Handy–Bessis bounds for a superconducting island with Josephson energy −15 cos φ − 20 cos 2φ − 5 sin 2φ

A superconducting island has H = 4n² + V in units of its charging energy e²/2C, with V = −15 cos φ − 20 cos 2φ − 5 sin 2φ. The phase φ has period 2π, and n = −i d/dφ counts Cooper pairs, with no cut-off. V has a local minimum of −35.5 at φ ≈ 0.104; a local minimum of −5.75 at φ ≈ −2.99; a local maximum of 20.2 at φ ≈ −1.63; a local maximum of 23.8 at φ ≈ 1.87. Bound the lowest level, E₀.

Bounds, including derived ones, are rounded outwards (lower ones down, upper ones up). Widths come from the printed numbers.

The lowest state has no node, so cₜ = ∫ψ cos tφ dφ and sₜ = ∫ψ sin tφ dφ are the moments of a positive measure. For a test function h, (H − E)h = R with
  R = −4h″ + (−15 cos φ − 20 cos 2φ − 5 sin 2φ − E)h.
At E = E₀, ∫Rψ dφ = 0. Taking h = cos tφ and sin tφ gives
  −10cₜ₊₂ − 7.5cₜ₊₁ + [4t² − E]cₜ − 7.5cₜ₋₁ − 10cₜ₋₂ − 2.5sₜ₊₂ + 2.5sₜ₋₂ = 0
  2.5cₜ₊₂ − 2.5cₜ₋₂ − 10sₜ₊₂ − 7.5sₜ₊₁ + [4t² − E]sₜ − 7.5sₜ₋₁ − 10sₜ₋₂ = 0
With c₀ = 1, in terms of E, c₁, s₁ and c₂,
  s₂ = −0.2E − 3c₁ − 4c₂
  s₃ = (−15 + 12E + 148c₁ − 2Ec₁ + 107s₁ − 8Es₁ + 225c₂)/85
  c₃ = (−60 − 3E − 88c₁ − 8Ec₁ − 48s₁ + 2Es₁ − 120c₂)/85
  s₄ = (−1600 − 2851E + 136E² − 41475c₁ + 2280Ec₁ − 10800s₁ + 450Es₁ − 52500c₂ + 2550Ec₂)/7225
  c₄ = (−3000 + 904E − 34E² + 10560c₁ − 60Ec₁ + 5760s₁ − 240Es₁ + 32335c₂ − 1360Ec₂)/7225

Their Toeplitz matrix must be positive. Where that fails, some h has R > 0, which the integral above forbids at E₀. At E = −28,
  h = 2 − 2 cos φ + cos 2φ
  h″ = 2 cos φ − 4 cos 2φ
  R = 61 − 81.5 cos φ + 5 sin φ + 19 cos 2φ − 10 sin 2φ + 12.5 cos 3φ + 5 sin 3φ − 10 cos 4φ − 2.5 sin 4φ
R is positive, with minimum 0.096 at φ ≈ 0.183. As h > 0 too, the local energy E + R/h exceeds E, and E₀ > −28 (Barta).
At E = −23.6,
  h = 5.9 + cos φ + 0.1 sin φ + 5 cos 2φ + sin 2φ + cos 4φ + 0.5 sin 4φ
  h″ = −cos φ − 0.1 sin φ − 20 cos 2φ − 4 sin 2φ − 16 cos 4φ − 8 sin 4φ
  R = 79.24 − 108.65 cos φ − 6.24 sin φ + 61.25 cos 2φ + 6.85 sin 2φ − 54.75 cos 3φ − 14.75 sin 3φ + 40.1 cos 4φ + 21.3 sin 4φ − 7.5 cos 5φ − 3.75 sin 5φ − 8.75 cos 6φ − 7.5 sin 6φ
R is positive, with minimum 0.44 at φ ≈ 0.0628. Also h > 0, so E₀ > −23.6.
At E = −21,
  h = 3.16 − 15 cos φ + 3.8 sin φ − 5 sin 2φ − 2 cos 3φ + 2 sin 3φ − cos 4φ − sin 4φ
  h″ = 15 cos φ − 3.8 sin φ + 20 sin 2φ + 18 cos 3φ − 18 sin 3φ + 16 cos 4φ + 16 sin 4φ
  R = 191.36 − 266.9 cos φ + 183 sin φ + 76.8 cos 2φ − 236.8 sin 2φ + 53 cos 3φ + 158.5 sin 3φ − 82.5 cos 4φ − 50 sin 4φ + 32.5 cos 5φ − 7.5 sin 5φ + 7.5 cos 6φ + 12.5 sin 6φ
R is positive, with minimum 0.33 at φ ≈ −0.350. Here h changes sign at φ ≈ −1.45 and 1.23. Kept only where h < 0, so that hR < 0, the test function is a trial state of energy below E, so E₀ < −21.
The table has the best bounds found as more moments are used, each with an exactly checked h. Diagonalization guides the search for E. The interval's width is relative to the first excitation energy, E₁ − E₀ ≈ 23.7.

moments up to | matrix size | E₀ | width | seconds
harmonic 2 | 3 | [−36, 25] | 2.6 | 0.02
harmonic 4 | 5 | [−26.8, 6] | 1.4 | 0.02
harmonic 6 | 7 | [−23.3, −21.4] | 0.080 | 0.03
harmonic 8 | 9 | [−22.59, −22.44] | 0.0063 | 0.05
harmonic 10 | 11 | [−22.5184, −22.5119] | 2.7×10⁻⁴ | 0.07
harmonic 12 | 13 | [−22.51524, −22.51504] | 8.4×10⁻⁶ | 0.09
harmonic 14 | 15 | [−22.5151425, −22.5151385] | 1.7×10⁻⁷ | 0.1

Perturbation theory about the free island multiplies its lowest state by 1 + h₁ + h₂ + …, with
  h₁ = (60 cos φ + 20 cos 2φ + 5 sin 2φ)/16
  h₂ = (72000 cos φ + 18000 sin φ + 10800 cos 2φ + 8000 cos 3φ + 2000 sin 3φ + 1125 cos 4φ + 600 sin 4φ)/6144
Its partial sums, of the terms as rounded, compare with the best bounds on E₀ as follows.

order | energy term | sum | (sum − nearer bound)/(E₁ − E₀)
0 and 1 | 0 | 0 | 0.95
2 | −1325/32 ≈ −41.41 | −41.41 | −0.80
3 | −3375/32 ≈ −105.47 | −146.88 | −5.2
4 | ≈ −24.84 | −171.72 | −6.3
5 | ≈ 1670.69 | 1498.97 | 64

Let E* be the lowest level for V = −15 cos φ − 20 cos 2φ − 2.5 sin 2φ. With test functions h,
  R = −4h″ + (−15 cos φ − 20 cos 2φ − 2.5 sin 2φ − E)h
  −10cₜ₊₂ − 7.5cₜ₊₁ + [4t² − E]cₜ − 7.5cₜ₋₁ − 10cₜ₋₂ − 1.25sₜ₊₂ + 1.25sₜ₋₂ = 0
  1.25cₜ₊₂ − 1.25cₜ₋₂ − 10sₜ₊₂ − 7.5sₜ₊₁ + [4t² − E]sₜ − 7.5sₜ₋₁ − 10sₜ₋₂ = 0
  s₂ = −0.4E − 6c₁ − 8c₂
  s₃ = (−30 + 96E + 1376c₁ − 4Ec₁ + 443s₁ − 32Es₁ + 1890c₂)/325
  c₃ = (−240 − 12E − 367c₁ − 32Ec₁ − 96s₁ + 4Es₁ − 480c₂)/325
At E = −28,
  h = 2 − 2 cos φ + cos 2φ
  h″ = 2 cos φ − 4 cos 2φ
  R = 61 − 81.5 cos φ + 2.5 sin φ + 19 cos 2φ − 5 sin 2φ + 12.5 cos 3φ + 2.5 sin 3φ − 10 cos 4φ − 1.25 sin 4φ
R is positive, with minimum 0.77 at φ ≈ 0.0936. Also h > 0, so E* > −28.
Moments up to harmonic 14 put E* in [−22.2477415, −22.2477379], and E* − E₀ in [0.2673970, 0.2674046].